Casimir inequalities for a spin-(3/2, 1) Heisenberg strip with two sites, one triangle and five squares per cell

Each cell n ∈ ℤ has spins aₙ and bₙ of lengths 3/2 and 1 (ħ = 1), and

H = Σₙ [aₙ·aₙ₊₁ + 2 (aₙ·bₙ₊₁ + bₙ·aₙ₊₂ + aₙ·aₙ₊₂ + bₙ·bₙ₊₁)].

Bound the ground-state energy per cell, e, in exact rationals by adding angular momenta.

Bounds are rounded outwards (lower ones down, upper ones up), but a fraction's decimal after ≈ is rounded to the nearest. The gap and percentages come from the printed bounds, and the one after “at most” is rounded up.

Averaged over n, let x = ⟨aₙ·aₙ₊₁⟩, y = ⟨aₙ·bₙ₊₁ + bₙ·aₙ₊₂⟩/2, z = ⟨aₙ·aₙ₊₂⟩ and u = ⟨bₙ·bₙ₊₁⟩, so that e = x + 4y + 2z + 2u. A block here is two groups of spins, with one coupling inside each and one between them. The pairs in a group of total length A add up to [A(A + 1) − Σs(s + 1)]/2, and groups of lengths A ≥ B have a scalar product in [−B(A + 1), AB]. A block's lowest level, averaged over its images under the lattice's symmetries, is a linear inequality on the means, and a linear program combines these.

Single bonds give x ≥ −15/4, y ≥ −5/2, z ≥ −15/4 and u ≥ −2, so e ≥ −15/4 − 10 − 15/2 − 4 = −101/4 = −25.25.

Blocks of three spins:
- With a₁ + a₃ of length 0, 1, 2 or 3, 2 a₂·(a₁ + a₃) + 5 a₁·a₃ is at least 0 − 75/4 = −75/4, −5 − 55/4 = −75/4, −9 − 15/4 = −51/4 or −12 + 45/4 = −3/4, so 4x + 5z ≥ −75/4 (the last optimum had −135/4).
- b₂·(a₁ + a₄) ≥ −1×(3 + 1), so y ≥ −2 (was −5/2).
- b₂·(a₁ + b₁) ≥ −1×(5/2 + 1), so y + u ≥ −7/2 (was −9/2).
- a₃·(a₁ + a₅) ≥ −3/2×(3 + 1), so z ≥ −3 (was −15/4).
Then e = (1/4)(4x + 5z) + 2y + 2(y + u) + (3/4)z ≥ −75/16 − 4 − 7 − 9/4 = −287/16 = −17.9375. An optimal point is x = −15/16, y = −2, z = −3, u = −3/2.

Blocks of four spins:
- With a₂ + a₃ of length 0, 1, 2 or 3, (a₁ + a₄)·(a₂ + a₃) + 2 a₂·a₃ is at least 0 − 15/2 = −15/2, −4 − 11/2 = −19/2, −8 − 3/2 = −19/2 or −12 + 9/2 = −15/2, so 2x + z ≥ −19/4 (was −39/8).
- a₃·(a₁ + b₁ + a₅) ≥ −3/2×(4 + 1), so y + 2z ≥ −15/2 (was −8).
- b₂·(a₁ + b₁ + b₃) ≥ −1×(7/2 + 1), so y + 2u ≥ −9/2 (was −5).
- b₂·(a₁ + b₁ + a₄) ≥ −1×(4 + 1), so 2y + u ≥ −5 (was −11/2).
Then e = (1/2)(2x + z) + (3/4)(y + 2z) + (1/4)(y + 2u) + (3/2)(2y + u) ≥ −19/8 − 45/8 − 9/8 − 15/2 = −133/8 = −16.625. An optimal point is x = −23/24, y = −11/6, z = −17/6, u = −4/3.

Blocks of five spins:
- a₃·(a₁ + b₁ + b₄ + a₅) ≥ −3/2×(5 + 1), so y + z ≥ −9/2 (was −14/3).
- b₂·(a₁ + b₁ + b₃ + a₄) ≥ −1×(5 + 1), so y + u ≥ −3 (was −19/6).
Then e = (1/2)(2x + z) + (3/2)(y + z) + (3/2)(y + u) + (1/2)(2y + u) ≥ −19/8 − 27/4 − 9/2 − 5/2 = −129/8 = −16.125. An optimal point is x = −9/8, y = −2, z = −5/2, u = −1. Such blocks of six gain nothing in x, y, z and u alone.

Bring in the uncoupled p = ⟨aₙ·bₙ + bₙ·aₙ₊₁⟩/2, which must cancel in the end:
- With a₁ + b₁ + b₂ + a₃ of length 0, 1, 2, 3, 4 or 5, 2 a₂·(a₁ + b₁ + b₂ + a₃) + 5 (a₁·b₁ + a₁·b₂ + a₁·a₃ + b₁·b₂ + b₁·a₃ + b₂·a₃) is at least −115/4, −115/4, −91/4, −43/4, 25/4 or 113/4, so 4x + 10y + 5z + 5u + 14p ≥ −115/4.
- Of the 16 choices of length for b₁ + a₂ + b₂ and a₁ + a₃, 6 (a₁ + a₃)·(b₁ + a₂ + b₂) + 2 (b₁·a₂ + b₁·b₂ + a₂·b₂) + 13 a₁·a₃ is least at (½, 0), (5/2, 1) and (7/2, 2), the first giving 0 − 7 − 195/4 = −223/4, so 12x + 12y + 13z + 2u + 16p ≥ −223/4.
- With b₁ + b₂ of length 0, 1 or 2, −4 a₂·(b₁ + b₂) + 3 b₁·b₂ is at least 0 − 6 = −6, −6 − 3 = −9 or −12 + 3 = −9, so 3u − 8p ≥ −9.
Then e = (16/91)(4x + 10y + 5z + 5u + 14p) + (9/364)(12x + 12y + 13z + 2u + 16p) + (417/364)y + (291/364)(y + z) + (5/14)(3u − 8p) ≥ −460/91 − 2007/1456 − 417/182 − 2619/728 − 45/14 = −22621/1456 ≈ −15.5364. An optimal point is x = −1293/1456, y = −2, z = −5/2, u = −75/91, p = 297/364.

Bring in the uncoupled q = ⟨aₙ·bₙ₊₂ + bₙ·aₙ₊₃⟩/2, r = ⟨aₙ·aₙ₊₃⟩ and t = ⟨aₙ·bₙ₊₃ + bₙ·aₙ₊₄⟩/2, which must cancel in the end:
- With a₁ + b₁ + a₃ + a₄ of length ½, 3/2, 5/2, 7/2, 9/2 or 11/2, 5 b₂·(a₁ + b₁ + a₃ + a₄) + 2 (a₁·b₁ + a₁·a₃ + a₁·a₄ + b₁·a₃ + b₁·a₄ + a₃·a₄) is at least −35/2, −22, −22, −20, −16 or −10, so 2x + 12y + 2z + 5u + 7p + 2q + 2r ≥ −22.
- With a₁ + b₁ + a₂ + b₂ + a₄ of length ½, 3/2, 5/2, 7/2, 9/2, 11/2 or 13/2, 7 a₃·(a₁ + b₁ + a₂ + b₂ + a₄) + 3 (a₁·b₁ + a₁·a₂ + a₁·b₂ + a₁·a₄ + b₁·a₂ + b₁·b₂ + b₁·a₄ + a₂·b₂ + a₂·a₄ + b₂·a₄) is at least −61/2, −87/2, −93/2, −93/2, −87/2, −75/2 or −57/2, so 17x + 13y + 10z + 3u + 16p + 3q + 3r ≥ −93/2.
- With a₂ + b₃ + a₄ + b₄ of length 0, 1, 2, 3, 4 or 5, −4 a₁·(a₂ + b₃ + a₄ + b₄) + 3 (a₂·b₃ + a₂·a₄ + a₂·b₄ + b₃·a₄ + b₃·b₄ + a₄·b₄) is at least −69/4, −81/4, −81/4, −69/4, −45/4 or −9/4, so −4x + 3y + 3z + 3u + 6p − q − 4r − 4t ≥ −81/4.
- With a₁ + a₃ + b₄ of length 0, 1, 2, 3 or 4, −4 a₄·(a₁ + a₃ + b₄) + 3 (a₁·a₃ + a₁·b₄ + a₃·b₄) is at least −57/4, −69/4, −69/4, −57/4 or −33/4, so −4x + 3y + 3z − 4p − 4r + 3t ≥ −69/4.
- With a₁ + a₂ + a₄ of length ½, 3/2, 5/2, 7/2 or 9/2, −5 b₄·(a₁ + a₂ + a₄) + 2 (a₁·a₂ + a₁·a₄ + a₂·a₄) is at least −13, −15, −15, −13 or −9, so 2x + 2z − 5p − 5q + 2r − 5t ≥ −15.
- With a₁ + a₃ of length 0, 1, 2 or 3, −2 b₃·(a₁ + a₃) + a₁·a₃ is at least 0 − 15/4 = −15/4, −2 − 11/4 = −19/4, −4 − 3/4 = −19/4 or −6 + 9/4 = −15/4, so z − 2p − 2q ≥ −19/4.
Then e = (7573/36904)(2x + 12y + 2z + 5u + 7p + 2q + 2r) + (1/14)(17x + 13y + 10z + 3u + 16p + 3q + 3r) + (10823/258328)(−4x + 3y + 3z + 3u + 6p − q − 4r − 4t) + (35989/258328)(−4x + 3y + 3z − 4p − 4r + 3t) + (12935/258328)(2x + 2z − 5p − 5q + 2r − 5t) + (4217/64582)(y + z) + (10735/64582)(z − 2p − 2q) + (6824/32291)(3u − 8p) ≥ −83303/18452 − 93/28 − 876663/1033312 − 2483241/1033312 − 194025/258328 − 37953/129164 − 203965/258328 − 61416/32291 = −957365/64582 ≈ −14.8240.

All two-group blocks of up to six among nine consecutive spins (ordered a₁, b₁, a₂, …), with 12 unknowns, give e ≥ −13.9088 from 11 inequalities, a separate certificate that is not printed. The uncoupled p, q, r and t were picked with hindsight, by trying subsets of the means in this program's certificate.

From above, take products of blocks in which two groups at full length are coupled to their least total spin. The projection theorem gives the moments, and a bond between blocks has their product. Periods of 1, 2, 3 and 4 cells were searched.
- Single spins, repeated every three cells: point a₁, b₁, b₃ up and a₂, b₂, a₃ down. Then x = (−2×9/4 + 9/4)/3 = −3/4, y = −3/2, z = (−2×9/4 + 9/4)/3 = −3/4 and u = (−2×1 + 1)/3 = −1/3, so e ≤ −107/12 ≈ −8.9167.
- Pairs: nothing lower was found.
- Up to four spins, repeated every three cells: couple b₂ + a₃ (spin 5/2) with b₁ to total spin 3/2, pointing down, so that ⟨b₁·b₂⟩ = −7/5, ⟨b₁·a₃⟩ = −21/10, ⟨bᶻ₂⟩ = −21/25, ⟨aᶻ₃⟩ = −63/50 and ⟨bᶻ₁⟩ = 3/5; point a₁, b₃ up and a₂ down. Then x = (−9/4 + 189/100 − 189/100)/3 = −3/4, y = (−2×63/50 − 2×3/2 − 189/250 − 21/10)/6 = −349/250, z = (−189/100 − 9/4 + 189/100)/3 = −3/4 and u = (−7/5 − 21/25 + 3/5)/3 = −41/75, so e ≤ −13391/1500 ≈ −8.9273.

Numerically, locally translation-invariant density matrices on 7 spins certify e ≥ −14.566 (2 s for the best cluster tried), and a matrix-product state of bond dimension 32 certifies e ≤ −12.236 (2 s). The gap between the rational bounds −13.9088 (from all two-group blocks) and −13391/1500 is 4.98, about 41% of |e| ≈ 12.236. By the numerical bounds, the rational lower bound's own error is at most 34% of that gap.

The matrix-product state has x = −0.99796, y = −1.71435, z = −1.61371, u = −0.57697, p = 0.76721, q = 0.46662, r = 1.82520 and t = 0.80436 (uncertified). Its excess over −957365/64582, which includes its own error, is the sum of each inequality's slack times its multiplier:

inequality | slack | multiplier | product
2x + 12y + 2z + 5u + 7p + 2q + 2r ≥ −22 | 3.27372 | 7573/36904 | 0.6718
17x + 13y + 10z + 3u + 16p + 3q + 3r ≥ −93/2 | 8.53094 | 1/14 | 0.6094
−4x + 3y + 3z + 3u + 6p − q − 4r − 4t ≥ −81/4 | 6.14515 | 10823/258328 | 0.2575
−4x + 3y + 3z − 4p − 4r + 3t ≥ −69/4 | 3.30110 | 35989/258328 | 0.4599
2x + 2z − 5p − 5q + 2r − 5t ≥ −15 | 3.23611 | 12935/258328 | 0.1620
y + z ≥ −9/2 | 1.17194 | 4217/64582 | 0.0765
z − 2p − 2q ≥ −19/4 | 0.66863 | 10735/64582 | 0.1111
3u − 8p ≥ −9 | 1.13141 | 6824/32291 | 0.2391

These products, from the rounded means, add up to 2.5873.

With coupling J on the y, z and u bonds, e = x + 2Jy + Jz + Ju. Keep to coupled pairs. Other blocks then matter too:
- a₂·(a₁ + a₃) ≥ −3/2×(3 + 1), so x ≥ −3.
- With a₁ + a₃ of length 0, 1, 2 or 3, 2 a₂·(a₁ + a₃) + a₁·a₃ is at least 0 − 15/4 = −15/4, −5 − 11/4 = −31/4, −9 − 3/4 = −39/4 or −12 + 9/4 = −39/4, so 4x + z ≥ −39/4.
- a₂·(a₁ + a₃ + b₃) ≥ −3/2×(4 + 1), so 2x + y ≥ −15/2.
- a₃·(b₁ + a₂ + a₄ + b₄) ≥ −3/2×(5 + 1), so x + y ≥ −9/2.

J | optimal x, y, z, u | e ≥
0 to 1/5 | −3, −3/2, 9/4, −3/2 | −3 − (9/4)J
1/5 to 1/2 | −5/2, −2, 1/4, −1 | −5/2 − (19/4)J
1/2 to 4 | −9/8, −2, −5/2, −1 | −9/8 − (15/2)J